Lowest level of a polyomino of 16 squares with repulsive walls

· · · A · ·
· · · B C D
· · E F G H
I J K L M N
O P · · · ·

In the union of these 16 unit squares, a particle has the energy ∫|∇ψ|² + ∮αψ², so that ∂ψ/∂n + αψ = 0 on the boundary. Here α = 1 on every wall. Bound the lowest eigenvalue λ, in the continuum. Also bound s = ∫ψ² over the walls with α = 1, for the normalized ground state.

Bounds are rounded outwards (lower ones down, upper ones up). Gaps and the bounds on s come from the printed numbers.

A constant ψ gives λ ≤ (1×22)/16 = 11/8. Along a straight run of squares, the energy per unit probability is at least the lowest level of an interval with the same length and end coefficients.

direction | runs | length | α at the ends | level ≥
along x | A | 1 | 1, 1 | 1.7070
along x | BCD | 3 | 1, 1 | 0.4340
along x | EFGH | 4 | 1, 1 | 0.2899
along x | IJKLMN | 6 | 1, 1 | 0.1579
along x | OP | 2 | 1, 1 | 0.7401
along y | ABFL | 4 | 1, 1 | 0.2899
along y | CGM, DHN | 3 | 1, 1 | 0.4340
along y | EK, IO, JP | 2 | 1, 1 | 0.7401

No square's two runs are cheaper than L's, so slicing gives λ ≥ 0.4478.

From above, try a piecewise bilinear ψ with these corner values:

 ·  ·  ·  3  3  ·  ·
 ·  ·  ·  7 10 10  6
 ·  ·  5 12 19 18 10
 1  3  8 16 20 18 10
 2  4  6 10 12 11  6
 1  3  2  ·  ·  ·  ·

Summed over A to P, ∫|∇ψ|² = (204 + 460 + 436 + 448 + 412 + 228 + 16 + 384 + 30 + 84 + 328 + 352 + 352 + 444 + 30 + 48)/6 = 2128/3 and ∫ψ² = (1290 + 5410 + 7528 + 4576 + 3988 + 10212 + 12664 + 7248 + 240 + 1032 + 3760 + 7744 + 8548 + 4776 + 240 + 528)/36 = 19946/9. The integral of ψ² is 1152 where α = 1. So λ ≤ 8376/9973 ≤ 0.8399.

Hersch's method gives each shared edge its own number p, and adds p∫ψ² over that edge to the energy on one side and −p∫ψ² on the other, which changes nothing in total. Each square then separates into intervals with these Robin coefficients at their ends (α at walls), and λ is at least the lowest square's level. The table gives each interval's two coefficients and its ground state, with rounded constants and coordinates measured within the square, and adds up the exact levels, each rounded down.

square | x ends: ground state | y ends: ground state | level ≥
A | (1, 1): cos(1.31x − 0.65) | (−0.963, 1): sinh(0.957(1−y) + 1.9) | 1.7070 − 0.9154 = 0.7916
B | (1, −0.135): cos(0.749x − 0.93) | (−0.35, 0.963): sin(0.478(1−y) + 0.46) | 0.5616 + 0.2285 = 0.7901
C | (0.135, 0.27): cos(0.623x − 0.21) | (−0.247, 1): sin(0.634(1−y) + 0.57) | 0.3877 + 0.4022 = 0.7899
D | (−0.27, 1): sin(0.607(1−x) + 0.55) | (−0.233, 1): sin(0.650(1−y) + 0.58) | 0.3681 + 0.4227 = 0.7908
E | (1, −0.514): sinh(0.155x + 0.16) | (0.059, 1): cos(0.902y − 0.065) | −0.0242 + 0.8138 = 0.7896
F | (0.514, −0.099): cos(0.565x − 0.74) | (0.15, 0.35): cos(0.687y − 0.22) | 0.3190 + 0.4713 = 0.7903
G | (0.099, 0.278): cos(0.599x − 0.16) | (0.202, 0.247): cos(0.657y − 0.30) | 0.3583 + 0.4322 = 0.7905
H | (−0.278, 1): sin(0.597(1−x) + 0.54) | (0.217, 0.233): cos(0.658y − 0.32) | 0.3561 + 0.4335 = 0.7896
I | (1, −0.521): sinh(0.190x + 0.19) | (0.07, 1): cos(0.910y − 0.077) | −0.0363 + 0.8272 = 0.7909
J | (0.521, −0.769): cosh(0.839x + 0.73) | (0.728, 1): cos(1.22y − 0.54) | −0.7044 + 1.4948 = 0.7904
K | (0.769, −0.353): sin(0.356x + 0.43) | (1, −0.059): cos(0.815y − 0.89) | 0.1268 + 0.6639 = 0.7907
L | (0.353, −0.058): cos(0.500x − 0.62) | (1, −0.15): cos(0.735y − 0.94) | 0.2495 + 0.5409 = 0.7904
M | (0.058, 0.286): cos(0.568x − 0.10) | (1, −0.202): cos(0.684y − 0.97) | 0.3227 + 0.4675 = 0.7902
N | (−0.286, 1): sin(0.587(1−x) + 0.53) | (1, −0.217): cos(0.668y − 0.98) | 0.3441 + 0.4459 = 0.7900
O | (1, −0.416): sin(0.375x + 0.36) | (1, −0.07): cos(0.806y − 0.89) | 0.1404 + 0.6493 = 0.7897
P | (0.416, 1): cos(1.10x − 0.36) | (1, −0.728): sinh(0.647y + 0.77) | 1.2092 − 0.4191 = 0.7901

Hence λ ≥ 0.7896, set by E and H. Subdividing tightens this. Each row below uses the optimal p on its grid for the lower bound, and Rayleigh–Ritz with piecewise biquadratic functions for the upper one. Graded parts grow as 1:3:5:… from both ends.

parts per side | numbers p | functions | lower | upper | gap/upper | time
1 | 21 | 87 | 0.7903 | 0.7966 | 0.79% | 10 ms
2 equal | 106 | 301 | 0.7935 | 0.7959 | 0.30% | 20 ms
4 graded | 468 | 1113 | 0.79485 | 0.79554 | 0.087% | 50 ms
8 graded | 1960 | 4273 | 0.79531 | 0.79550 | 0.024% | 0.2 s
16 graded | 8016 | 16737 | 0.795439 | 0.795486 | 0.0059% | 1.0 s

If α = 1 is changed to β, the old ground state shows that the new level is at most 0.795486 + (β − 1)s.

β | lower | upper | hence
0.5 | 0.50162 | 0.50167 | s ≤ 0.588
0.9 | 0.74663 | 0.74672 | s ≤ 0.489
1.1 | 0.84035 | 0.84045 | s ≥ 0.448
1.5 | 0.98961 | 0.98973 | s ≥ 0.388

The best biquadratic trial state has s = 0.468, with 33.2% along the bottom of KLMN, 21.4% along the right of DHN, 15.6% along the top of CD, 10.1% along the left of AB and 19.7% along the other eight.